Ternary alloy on the kagome lattice: how to share the energy among clusters

The infinite kagome lattice consists of the integer points (x, y) with x and y not both even, with metric R² = x² + xy + y². Each site holds an atom X, Y or Z. An X or Y has the energy −μ, and a pair of them has V, labelled by its symmetry class and species. Z has no energy.

class | R² | example | pairs per site
1 | 1 | (1,0) to (0,1) | 2
3 | 4 | (0,1) to (2,1), a site at its midpoint | 2

Bound the ground-state energy per site, E₀, for (V₁_XX, V₁_YY, V₁_XY, V₃_XX, V₃_YY, V₃_XY, μ_X, μ_Y) = (6, 4, 2, 1, 2, 1, 8, 9), (4, 2, −1, −1, 1, 1, 5, 4) and (4, 3, 4, 1, 1, 1, 8, 11).

With θ and P the fractions of sites and of ordered pairs that hold those species, the energy per site is E = 2V₁_XX P₁_XX + 2V₁_YY P₁_YY + 4V₁_XY P₁_XY + 2V₃_XX P₃_XX + 2V₃_YY P₃_YY + 4V₃_XY P₃_XY − μ_X θ_X − μ_Y θ_Y. If a cluster's energy ε averages to E over its symmetry images, then E₀ ≥ min ε. Equal shares divide each coefficient by the number of such terms in the cluster. Optimized shares, from a linear program, move weight between terms that are congruent under the lattice's symmetries. Consistent marginals also allow differences of congruent products that are not in H, which average to zero too. Every bound is checked exactly on all states. The clusters need not be nested, and a site's letter also stands for its value.

sites | cluster | terms in θ_X, θ_Y, P₁_XX, P₁_YY, P₁_XY, P₃_XX, P₃_YY, P₃_XY | states up to symmetry
4 | a (1,0), b (0,1), c (2,1), d (1,2) | 4, 4, 2, 2, 4, 2, 2, 4 | 27
5 | a (1,0), b (0,1), c (1,1), d (2,1), e (1,2) | 5, 5, 6, 6, 12, 2, 2, 4 | 81
7 | a (2,−1), b (1,0), c (3,0), d (0,1), e (1,1), f (2,1), g (1,2) | 7, 7, 8, 8, 16, 4, 4, 8 | 1134

The 4-site cluster can be checked by hand. The table below lists its states up to symmetry, with their sums of the terms in θ_X, θ_Y, P₁_XX, P₁_YY, P₁_XY, P₃_XX, P₃_YY, P₃_XY, and their energies.
For (6, 4, 2, 1, 2, 1, 8, 9), equal shares for (θ_X, θ_Y, P₁_XX, P₁_YY, P₁_XY, P₃_XX, P₃_YY, P₃_XY) are (−2, −9/4, 6, 4, 2, 1, 2, 1), which gives ε₁ ≥ −9/2.
For (4, 2, −1, −1, 1, 1, 5, 4), equal shares are (−5/4, −1, 4, 2, −1, −1, 1, 1), which gives ε₂ ≥ −13/2.
For (4, 3, 4, 1, 1, 1, 8, 11), equal shares are (−2, −11/4, 4, 3, 4, 1, 1, 1), which gives ε₃ ≥ −11/2.

abcd | sums of its terms | 4ε₁ | 4ε₂ | 4ε₃
ZZZZ | 0, 0, 0, 0, 0, 0, 0, 0 | 0 | 0 | 0
ZZZX | 1, 0, 0, 0, 0, 0, 0, 0 | −8 | −5 | −8
ZZZY | 0, 1, 0, 0, 0, 0, 0, 0 | −9 | −4 | −11
ZZXX | 2, 0, 1, 0, 0, 0, 0, 0 | 8 | 6 | 0
ZZXY | 1, 1, 0, 0, 1, 0, 0, 0 | −9 | −13 | −3
ZZYY | 0, 2, 0, 1, 0, 0, 0, 0 | −2 | 0 | −10
ZXZX | 2, 0, 0, 0, 0, 0, 0, 0 | −16 | −10 | −16
ZXZY | 1, 1, 0, 0, 0, 0, 0, 0 | −17 | −9 | −19
ZXXZ | 2, 0, 0, 0, 0, 1, 0, 0 | −12 | −14 | −12
ZXXX | 3, 0, 1, 0, 0, 1, 0, 0 | 4 | −3 | −4
ZXXY | 2, 1, 0, 0, 1, 1, 0, 0 | −13 | −22 | −7
ZXYZ | 1, 1, 0, 0, 0, 0, 0, 1 | −13 | −5 | −15
ZXYX | 2, 1, 0, 0, 1, 0, 0, 1 | −13 | −14 | −7
ZXYY | 1, 2, 0, 1, 0, 0, 0, 1 | −6 | −1 | −14
ZYZY | 0, 2, 0, 0, 0, 0, 0, 0 | −18 | −8 | −22
ZYXX | 2, 1, 1, 0, 0, 0, 0, 1 | 3 | 6 | −7
ZYXY | 1, 2, 0, 0, 1, 0, 0, 1 | −14 | −13 | −10
ZYYZ | 0, 2, 0, 0, 0, 0, 1, 0 | −10 | −4 | −18
ZYYX | 1, 2, 0, 0, 1, 0, 1, 0 | −10 | −13 | −10
ZYYY | 0, 3, 0, 1, 0, 0, 1, 0 | −3 | 0 | −17
XXXX | 4, 0, 2, 0, 0, 2, 0, 0 | 24 | 4 | 8
XXXY | 3, 1, 1, 0, 1, 1, 0, 1 | 7 | −7 | 5
XXYY | 2, 2, 1, 1, 0, 0, 0, 2 | 14 | 14 | −2
XYXY | 2, 2, 0, 0, 2, 0, 0, 2 | −10 | −18 | 2
XYYX | 2, 2, 0, 0, 2, 1, 1, 0 | −6 | −26 | 2
XYYY | 1, 3, 0, 1, 1, 0, 1, 1 | 1 | −5 | −5
YYYY | 0, 4, 0, 2, 0, 0, 2, 0 | 12 | 8 | −12

For (6, 4, 2, 1, 2, 1, 8, 9), take species Y where x − y ≡ 0 mod 3; species X for 2; otherwise species Z (9-site √3×√3 cell). Its moments (θ_X, θ_Y, P₁_XX, P₁_YY, P₁_XY, P₃_XX, P₃_YY, P₃_XY) are (1/3, 1/3, 0, 0, 1/6, 0, 0, 1/6), so E₀ ≤ −11/3. The table gives a lowest state of each cluster under equal shares, and its lower bounds. Gaps, in brackets, are relative to the ordering energy (a uniformly random configuration’s energy minus this one’s), −13/9 + 11/3 = 20/9. Consistent marginals gain nothing over optimized shares on these clusters. An entry “same” repeats the bound to its left.

sites | lowest state | equal | optimized
4 | ZYZY | −9/2 (38%) | same
5 | ZYXZY | −58/15 (9.0%) | −11/3
7 | YZYXYZX | −29/7 (21%) | −11/3

So E₀ = −11/3. On 5 sites equal shares pick ZYXZY, which, averaged over the cluster's symmetries, gives ⟨aʸcˣ⟩ = 1/2 but ⟨aʸbˣ⟩ = 0 (aˣ is 1 if a holds X, and otherwise 0), although these are congruent.

For (4, 2, −1, −1, 1, 1, 5, 4), take species Z where x − y ≡ 1 mod 6; species X for 0, 2, 4; otherwise species Y (9-site √3×√3 cell). Its moments are (1/3, 4/9, 0, 1/9, 2/9, 1/3, 2/9, 0), so E₀ ≤ −37/9. Gaps, in brackets, are relative to the ordering energy, −5/3 + 37/9 = 22/9. Consistent marginals gain nothing over optimized shares on these clusters.

sites | lowest state | equal | optimized
4 | XYYX | −13/2 (98%) | same
5 | XXYXX | −82/15 (55%) | −37/9
7 | XYYXYXZ | −157/28 (61%) | −37/9

So E₀ = −37/9. On 5 sites equal shares pick XXYXX, which gives ⟨cˣ⟩ = 0 but ⟨aˣ⟩ = 1.

For (4, 3, 4, 1, 1, 1, 8, 11), take species Z where x − y ≡ 0 mod 3; otherwise species Y (9-site √3×√3 cell). Its moments are (0, 2/3, 0, 1/3, 0, 0, 1/3, 0), so E₀ ≤ −14/3. Gaps, in brackets, are relative to the ordering energy, −19/9 + 14/3 = 23/9. Consistent marginals gain nothing over optimized shares on these clusters.

sites | lowest state | equal | optimized
4 | ZYZY | −11/2 (33%) | same
5 | YYZYY | −24/5 (5.2%) | −14/3
7 | YZYYYZY | −75/14 (27%) | −14/3

So E₀ = −14/3. On 5 sites equal shares pick YYZYY, which gives ⟨aʸcʸ⟩ = 0 but ⟨aʸbʸ⟩ = 1.

The linear programs for the two largest clusters took 0.07 s on 5 sites and 0.5 s on 7 sites.